Is there a complete gap above band 1 of an orthorhombic lattice with space group Pmm2?

An atom in the infinite continuum has H = −∇² + V with

V = cos x + cos z + cos x cos y − 1.5 cos x sin z.

The coordinates are the phases bᵢ·r of the cell's reciprocal basis, so ∇² = ∂x² + 1.5∂y² + 2∂z², with energies in units of ħ²b₁²/2m. Reciprocal vectors G = (h, j, l) have integer entries, and |G|² = h² + 1.5j² + 2l². Bound Δ = min E₂(k) − max E₁(k), over the whole Brillouin zone of the primitive cell.

Bounds are rounded outwards (lower ones down, upper ones up), and squared distances are rounded up. Percentages and bounds on Δ come from the printed numbers, unless marked “before rounding” or “by slope”.

Term by term V ≥ −(1×1 + 1×1 + 1×1 + 1.5×1) = −4.5, and subdividing the cell proves V ≥ v = −3.81. Treated as separate oscillators (uncertified), the wells give Δ ≈ 1.5.

well at (in units of π) | per primitive cell | V | curvatures κ | quanta √(2κ) | lowest level
(1, 0, 1.31) | 1 | −3.80 | 1.50, 3.25, 3.61 | 1.73, 2.55, 2.69 | −0.32
(0, 1, 0.69) | 1 | −1.80 | 1.25, 1.50, 3.61 | 1.58, 1.73, 2.69 | 1.20

Symmetry and time reversal leave 1/8 of the zone, a polyhedron with corners Γ = (0, 0, 0), X = (1/2, 0, 0), Y = (0, 1/2, 0), Z = (0, 0, 1/2), S = (1/2, 1/2, 0), U = (1/2, 0, 1/2), T = (0, 1/2, 1/2) and R = (1/2, 1/2, 1/2), where |k|² ≤ 9/8. Plane waves up to a cutoff give upper bounds. On the rest H(k) ≥ d(G) = (|G| − |k|max)² − 3.81. If every d exceeds 0.5, subtracting Σ V|G⟩⟨G|V/(d − 0.5) over them (Schur) gives a lower matrix, whose levels below 0.5 are lower bounds at every k. Where a coarse search puts the edges, the two matrices give:

G² up to | waves | least d | E₁ at R | E₂ at Y
4.5 | 29 | (√5.5 − 1.06)² − 3.81 ≈ −2.2 | ≤ −0.530, no lower bound | ≤ −0.151, no lower bound
9 | 71 | (√9.5 − 1.06)² − 3.81 ≈ 0.3 | ≤ −0.694, no lower bound | ≤ −0.191, no lower bound
15.5 | 149 | (√16 − 1.06)² − 3.81 ≈ 4.8 | [−0.7435, −0.7398] | [−0.19953, −0.19913]
23.5 | 273 | (√24 − 1.06)² − 3.81 ≈ 10.9 | [−0.741625, −0.741557] | [−0.199285, −0.199280]

With 273 waves, the symmetry points and corners (not all listed) show that Δ ≤ −0.199 + 0.742 = 0.543:

k | levels for V = 0 | E₁ | E₂
Γ | 0, 1 (×2) | [−0.994, −0.993] | [0.433, 0.434]
X | 1/4 (×2) | [−0.980, −0.979] | [0.188, 0.189]
Y | 3/8 (×2) | [−0.853, −0.852] | [−0.200, −0.199]
Z | 1/2 (×2) | [−0.885, −0.884] | [0.333, 0.334]
S | 5/8 (×4) | [−0.845, −0.844] | [−0.140, −0.139]
R | 9/8 (×8) | [−0.742, −0.741] | [−0.025, −0.024]

In between, use that H(k) − |k|² is affine in k. Cut the domain into six cells and freeze the lowest state of each centre. Its energy is at least E₁ and convex in k, so the corners prove E₁ ≤ −0.335:

corners | top Ritz value there
Γ, Z, T, R | −0.659, −0.776, −0.568, −0.432
Γ, Z, U, R | −0.653, −0.770, −0.753, −0.444
Γ, Y, T, R | −0.706, −0.702, −0.538, −0.403
Γ, Y, S, R | −0.732, −0.730, −0.715, −0.361
Γ, X, U, R | −0.751, −0.861, −0.697, −0.389
Γ, X, S, R | −0.783, −0.894, −0.689, −0.335

For E₂, cut the domain afresh, and in each cell add to the lower matrix a large multiple of the projector on the centre's lowest state. That has rank one, so the least eigenvalue μ is still at most E₂. For any point c, μ − |k − c|² is concave in k, so its least value at the corners bounds the whole cell. With rounded entries this gives E₂ ≥ −0.366:

corners | μ there | c | squared distance to c | least difference
Γ, Z, T, R | 0.400, 0.299, −0.185, −0.150 | (0.21, 0.42, 0.42) | 0.662, 0.322, 0.067, 0.107 | −0.262
Γ, Z, U, R | 0.402, 0.300, 0.296, −0.204 | (0.38, 0.38, 0.38) | 0.650, 0.390, 0.260, 0.065 | −0.269
Γ, Y, T, R | 0.364, −0.242, −0.118, −0.077 | (0.19, 0.5, 0.19) | 0.484, 0.109, 0.229, 0.289 | −0.366
Γ, Y, S, R | 0.349, −0.241, −0.185, −0.081 | (0.2, 0.5, 0.2) | 0.495, 0.120, 0.170, 0.270 | −0.361
Γ, X, U, R | 0.394, 0.175, 0.310, −0.209 | (0.47, 0.36, 0.36) | 0.675, 0.455, 0.235, 0.070 | −0.281
Γ, X, S, R | 0.380, 0.175, −0.255, −0.160 | (0.5, 0.5, 0.2) | 0.705, 0.455, 0.080, 0.180 | −0.340

Conversely, E₁ ≥ −0.741625 at R and E₂ ≤ −0.199280 at Y, so Δ ≤ 0.542345. The slack is the distance to that, as a share of its size. Now bisect the worst cell repeatedly, each half keeping its parent's bound if that is better. Here the corner values and distances aren't rounded. For comparison, the last column uses only that √(E + 3.81) has slope at most 1 in k, with at least as many cells.

cells | max E₁ ≤ | min E₂ ≥ | Δ ≥ | slack | time | Δ ≥, by slope
6 + 6 | −0.335 | −0.357 | −0.022 | 104% | 1.1 s | −3.759
8 + 8 | −0.389 | −0.351 | 0.038 | 93% | 1.7 s | −3.557
40 + 40 | −0.630 | −0.227 | 0.403 | 26% | 12 s | −1.605
200 + 200 | −0.7355 | −0.1993 | 0.5362 | 1.1% | 49 s | −0.615
800 + 200 | −0.741547 | −0.199286 | 0.542261 | 0.015% | 69 s | −0.110

So 0.542261 ≤ Δ ≤ 0.542345, and the gap is complete. Before rounding, the cutoff's uncertainty in the two levels behind the upper bound makes up 87% of this interval. Discarding the cells whose bounds rule them out puts the minimum within 0.032 of Y, up to symmetry. The oscillator estimate is about 2.8 times the gap.

The same proof at other depths gives:

V scaled by | max E₁ | min E₂ | Δ
0.25 | [0.742, 0.744] | [0.332, 0.334] | [−0.412, −0.408]
0.5 | [0.294, 0.298] | [0.225, 0.228] | [−0.073, −0.066]
0.75 | [−0.204, −0.199] | [0.044, 0.047] | [0.243, 0.251]
1 | [−0.741625, −0.741547] | [−0.199286, −0.199280] | [0.542261, 0.542345]

The gap opens between 0.5 and 0.75 times this depth.